Ground-state bootstrap of a Kerr oscillator and one linear mode with one-photon driving

Bosonic modes a and b have, with no cut-off on the number of quanta,
  H = a†²a² + 2a†a + 2b†b + (b† + b) + 2(a†b† + ab).
Bound its lowest eigenvalue E₀ on both sides.

Bounds, including derived ones, are rounded outwards (lower ones down, upper ones up). Widths and growth factors come from the printed numbers, and keep two significant digits.

Means are taken in a ground state, averaged over complex conjugation, so they are real. The equations of motion are
  [a, H] = 2a†a² + 2a + 2b†
  [b, H] = 2a† + 2b + 1
Stationarity, ⟨[O, H]⟩ = 0, gives
  O = a: 2⟨a†a²⟩ + 2⟨a⟩ + 2⟨b⟩ = 0
  O = b: 2⟨a⟩ + 2⟨b⟩ + 1 = 0
  O = a²: 4⟨a†a³⟩ + 6⟨a²⟩ + 4⟨b†a⟩ = 0
  O = a†b: −2⟨a†b†a²⟩ + 2⟨a²⟩ − 2⟨b²⟩ + ⟨a⟩ = 0
  O = ab: 2⟨a†a²b⟩ + 2⟨a†a⟩ + 4⟨ab⟩ + 2⟨b†b⟩ + ⟨a⟩ + 2 = 0
No operator lowers the ground energy, so ⟨O†[H, O]⟩ ≥ 0:
  O = a: −2⟨a†²a²⟩ − 2⟨a†a⟩ − 2⟨ab⟩ ≥ 0
  O = a†: 2⟨a†²a²⟩ + 6⟨a†a⟩ + 2⟨ab⟩ + 2 ≥ 0
  O = b: −2⟨ab⟩ − 2⟨b†b⟩ − ⟨b⟩ ≥ 0
  O = b†: 2⟨ab⟩ + 2⟨b†b⟩ + ⟨b⟩ + 2 ≥ 0
  O = a†a: −2⟨ab⟩ ≥ 0
  O = a†b: 2⟨a†²b†a²b⟩ − 2⟨a†a²b⟩ + 4⟨a†b†ab⟩ + 2⟨b†ab²⟩ − ⟨a†ab⟩ − 4⟨ab⟩ − ⟨b⟩ ≥ 0

For a short certificate, H equals −2.8 + v†Gv, where the positive pivots of G's Gaussian elimination show that it is a sum of squares:
  v = (b, a†a, b†, a, a†, 1), G = [1.32, −0.571, 0, 0.118, 0.951, 1.25; −0.571, 1, 0.571, 0.673, −0.673, −0.769; 0, 0.571, 0.68, 1.049, −0.118, −0.25; 0.118, 0.673, 1.049, 1.733, 0, −0.278; 0.951, −0.673, −0.118, 0, 0.805, 0.951; 1.25, −0.769, −0.25, −0.278, 0.951, 1.315], pivots ≈ 1.3, 0.75, 0.25, 0.014, 0.0018, 0.023
So E₀ ≥ −2.8.

By themselves, squares O†O with O above weight 2 add nothing, since their leading terms can't cancel. They count in the rows that impose both ⟨O†O⟩ ≥ 0 and ⟨O†[H, O]⟩ ≥ 0. The weights are 1 for a and 2 for b. The table has the least and greatest ⟨H⟩ that the constraints allow, for all O up to a weight, from exactly checked semidefinite duals. The width between them is relative to 0.842, the best upper bound's gain over the best coherent state, whose energy is about −1.691.

constraints | free moments | lower | upper | width | seconds
squares only | 16 | −2.642 | none | — | 0.02
both, weight 2 | 14 | −2.641 | −1.654 | 1.2 | 0.05
both, weight 3 | 33 | −2.5433 | −2.387 | 0.19 | 0.1
both, weight 4 | 60 | −2.533503 | −2.533468 | 4.2×10⁻⁵ | 0.6
both, weight 5 | 102 | −2.533491551 | −2.533491546 | 5.9×10⁻⁹ | 4

A trial state with 30 oscillator states a mode gives E₀ ≤ −2.533491548. With constraints left out at weight 4, each bound's distance from the opposite end of the best interval, [−2.533491551, −2.533491548], grows by the factor in brackets:

restriction | lower | upper
O above weight 2 only annihilates | −2.629 (×8300) | −1.682 (×36000)
O above weight 2 has at most one creation operator | −2.53377 (×24) | −2.53296 (×23)
no O above weight 2 mixes modes | −2.5348 (×110) | −2.493 (×1700)
⟨O†[H, O]⟩ ≥ 0 only to weight 3, stationarity kept | −2.5351 (×140) | −2.511 (×960)
⟨O†O⟩ only to weight 3 | −2.5346 (×97) | −2.5270 (×280)

With ⟨H⟩ at most the trial state's energy, the constraints bound other means, beside uncertified values.

mean of | certified at weight 4 | an optimum with squares only
a†a | [0.72933, 0.72938] | 0.80
b†b | [1.68041, 1.68048] | 1.67
a†²a² | [0.45762, 0.45767] | 0.36
a† + a | [1.44705, 1.44713] | 1.27
a†² + a² | [0.74597, 0.74601] | 0.53
a†b + b†a | [−1.62152, −1.62144] | −1.33
a†b† + ab | [−2.68186, −2.68179] | −2.83
a†b†ab | [1.96400, 1.96407] | not fixed

The best coherent state, rounded to a = 0.8 and b = −1.3, gives E₀ ≤ −1.690. The ratio ⟨a†²a²⟩/⟨a†a⟩² is in [0.8601, 0.8605], so the number distribution is narrower than Poisson's. The covariance of a†a and b†b is positive, in [0.73829, 0.73850].